Closed walks for free fermions on a graph of six sites and seven bonds

Each site has one fermion mode, and the number of particles is free. Enclose the lowest eigenvalue E₀ of
  (a) H = (−2c₁†c₂ − c₁†c₃ − c₂†c₄ − 2c₃†c₄ − 2c₃†c₅ − 2c₄†c₅ − c₅†c₆ + h.c.)
  (b) H = (−c₁†c₂ + c₁†c₃ + c₂†c₄ − c₃†c₄ − c₃†c₅ − c₄†c₅ + c₅†c₆ + h.c.)
  (c) H = (c₁†c₂ − c₁†c₃ − c₂†c₄ − c₃†c₄ + c₃†c₅ + c₄†c₅ − c₅†c₆ + h.c.)

Bounds, including intermediate ones, are rounded outwards (lower ones down, upper ones up). Percentages come from the rounded numbers as printed.

(a) Let T be the one-particle matrix. Filling its negative levels gives E₀ = (tr T − S)/2, with S = tr |T|. S is bounded through the traces of powers of T, which are sums over closed walks. Here tr T = 0. Applied to each site's unit vector, T, T² and T³ give
  site 1 (and 2, in another order): (0, −2, −1, 0, 0, 0), (5, 0, 0, 4, 2, 0), (0, −14, −17, −4, −8, −2)
  site 3 (and 4): (−1, 0, 0, −2, −2, 0), (0, 4, 9, 4, 4, 2), (−17, −4, −16, −30, −28, −4)
  site 5: (0, 0, −2, −2, 0, −1), (2, 2, 4, 4, 9, 0), (−8, −8, −28, −28, −16, −9)
  site 6: (0, 0, 0, 0, −1, 0), (0, 0, 2, 2, 0, 1), (−2, −2, −4, −4, −9, 0)
Their squared norms add up to tr T² = 2·5 + 2·9 + 9 + 1 = 38, tr T⁴ = 2·45 + 2·133 + 121 + 9 = 486 and tr T⁶ = 2·569 + 2·2261 + 2033 + 121 = 7814. By Hölder's inequality, √((tr T²)³/tr T⁴) ≤ S ≤ √(n tr T²) for n sites. That is √(38³/486) ≤ S ≤ √(6·38), or 10.6256 ≤ S ≤ 15.0997.

By the rows' sums of absolute values, every level has a size x between 0 and 5. Sum over the levels a polynomial that is nonnegative there, and whose only odd power is x:
  (x − 2)²(5 − x)(x + 9) = −x⁴ + 57x² − 196x + 180, so S ≤ (−486 + 57·38 + 180·6)/196 = 690/49 ≤ 14.0817
  (x² − 6x + 7)²(x² + 12x + 43) = x⁶ − 51x⁴ + 1191x² − 3024x + 2107, so S ≤ (7814 − 51·486 + 1191·38 + 2107·6)/3024 = 2558/189 ≤ 13.5344
  x(x − 3)²(5 − x)(11x² + 121x + 384) = −11x⁶ + 518x⁴ − 9531x² + 17280x, so S ≥ (11·7814 − 518·486 + 9531·38)/17280 = 6137/540 ≥ 11.3648
Finally, E₀ = −S/2.

Hence −6.7672 ≤ E₀ ≤ −5.6824, a gap of 19% of the upper bound's depth below the spectrum's mean (at 0). Numerically (uncertified) E₀ ≈ −6.3603, so the upper bound has 62% of the slack.

(b) Here tr T = 0. Applied to each site's unit vector, T, T² and T³ give
  site 1 (and 2): (0, −1, 1, 0, 0, 0), (2, 0, 0, −2, −1, 0), (0, −4, 5, 1, 2, −1)
  site 3 (and 4): (1, 0, 0, −1, −1, 0), (0, −2, 3, 1, 1, −1), (5, 1, −2, −6, −5, 1)
  site 5: (0, 0, −1, −1, 0, 1), (−1, −1, 1, 1, 3, 0), (2, 2, −5, −5, −2, 3)
  site 6: (0, 0, 0, 0, 1, 0), (0, 0, −1, −1, 0, 1), (−1, −1, 1, 1, 3, 0)
So tr T² = 2·2 + 2·3 + 3 + 1 = 14, tr T⁴ = 2·9 + 2·16 + 13 + 3 = 66 and tr T⁶ = 2·47 + 2·92 + 71 + 13 = 362. By Hölder's inequality, √(14³/66) ≤ S ≤ √(6·14), or 6.4479 ≤ S ≤ 9.1652.

Now x ≤ 3:
  (x − 1)²(3 − x)(x + 5) = −x⁴ + 18x² − 32x + 15, so S ≤ (−66 + 18·14 + 15·6)/32 = 69/8 = 8.625
  (2x² − 6x + 3)²(2x² + 12x + 21) = 8x⁶ − 108x⁴ + 594x² − 648x + 189, so S ≤ (8·362 − 108·66 + 594·14 + 189·6)/648 = 2609/324 ≤ 8.0525
  x(x − 2)²(3 − x)(7x² + 49x + 100) = −7x⁶ + 131x⁴ − 1012x² + 1200x, so S ≥ (7·362 − 131·66 + 1012·14)/1200 = 1007/150 ≥ 6.7133
Finally, E₀ = −S/2.

Hence −4.0263 ≤ E₀ ≤ −3.3566, a gap of 20% of the upper bound's depth below the spectrum's mean (at 0). Numerically E₀ ≈ −3.5616, so the lower bound has 69% of the slack.

(c) Here tr T = 0. Applied to each site's unit vector, T, T² and T³ give
  site 1 (and 2): (0, 1, −1, 0, 0, 0), (2, 0, 0, 0, −1, 0), (0, 2, −3, −1, 0, 1)
  site 3 (and 4): (−1, 0, 0, −1, 1, 0), (0, 0, 3, 1, −1, −1), (−3, −1, −2, −4, 5, 1)
  site 5: (0, 0, 1, 1, 0, −1), (−1, −1, −1, −1, 3, 0), (0, 0, 5, 5, −2, −3)
  site 6: (0, 0, 0, 0, −1, 0), (0, 0, −1, −1, 0, 1), (1, 1, 1, 1, −3, 0)
So tr T² = 2·2 + 2·3 + 3 + 1 = 14, tr T⁴ = 2·5 + 2·12 + 13 + 3 = 50 and tr T⁶ = 2·15 + 2·56 + 63 + 13 = 218. By Hölder's inequality, √(14³/50) ≤ S ≤ √(6·14), or 7.4081 ≤ S ≤ 9.1652.

Now x ≤ 3:
  (2x − 3)²(3 − x)(x + 6) = −4x⁴ + 99x² − 243x + 162, so S ≤ (−4·50 + 99·14 + 162·6)/243 = 2158/243 ≤ 8.8807
  (x² − 3x + 2)²(x² + 6x + 11) = x⁶ − 12x⁴ + 75x² − 108x + 44, so S ≤ (218 − 12·50 + 75·14 + 44·6)/108 = 233/27 ≤ 8.6297
  x(x − 2)²(3 − x)(7x² + 49x + 100) = −7x⁶ + 131x⁴ − 1012x² + 1200x, so S ≥ (7·218 − 131·50 + 1012·14)/1200 = 7.62
Finally, E₀ = −S/2.

Hence −4.3149 ≤ E₀ ≤ −3.81, a gap of 13% of the upper bound's depth below the spectrum's mean (at 0). Numerically E₀ ≈ −4.2278, so the upper bound has 83% of the slack.